One hole at infinite repulsion on a graph of six sites and nine bonds

Five electrons, at most one to a site, move with the hopping T for each spin, whose one-particle matrix is also called T. For this Hamiltonian H, enclose the lowest eigenvalue E₀, and compare it with the fully polarized states, for
  (a) T = (c₁†c₂ + c₁†c₃ + c₁†c₄ + c₂†c₄ + c₂†c₅ + c₃†c₄ + c₃†c₅ + c₄†c₅ + c₅†c₆ + h.c.)
  (b) T = (c₁†c₂ + c₁†c₃ + c₁†c₄ + 3c₂†c₄ + 3c₂†c₅ + 3c₃†c₄ + 3c₃†c₅ + c₄†c₅ + c₅†c₆ + h.c.)

Bounds are rounded outwards (lower ones down, upper ones up). Percentages come from the rounded numbers as printed.

(a) Split a state by the hole's site. Each hop maps one part unitarily onto another, so by Cauchy–Schwarz the energy is at least that of one particle whose amplitudes are the parts' norms, with every hopping negative (Nagaoka). For a positive vector, the least ratio of image to vector bounds that matrix from below. The negative hoppings map (12, 12, 12, 15, 13, 4) to (−39, −40, −40, −49, −43, −13), so E₀ ≥ −10/3 ≥ −3.3334.

Among polarized electrons the hole moves with −T. Here −T already has only negative hoppings, so a polarized state is a ground state. The amplitudes (4, 4, 4, 5, 4, 1) go to (−13, −13, −13, −16, −14, −4), and ⟨H⟩ = −296/90 = −148/45 ≤ −3.2888.

Hence −3.3334 ≤ E₀ ≤ −3.2888, a gap of 1.4% of the trial energy's depth below the spectrum's mean (at 0). Numerically (uncertified) E₀ ≈ −3.2948, so the lower bound has 87% of the slack.

(b) The negative hoppings map (9, 19, 19, 21, 20, 3) to (−59, −132, −132, −143, −138, −20), so E₀ ≥ −132/19 ≥ −6.9474.

Here −T already has only negative hoppings, so a polarized state is a ground state. The amplitudes (3, 7, 7, 8, 7, 1) go to (−22, −48, −48, −52, −51, −7), and ⟨H⟩ = −1518/221 ≤ −6.8687.

Hence −6.9474 ≤ E₀ ≤ −6.8687, a gap of 1.1% of the trial energy's depth below the spectrum's mean (at 0). Numerically E₀ ≈ −6.8795, so the lower bound has 86% of the slack.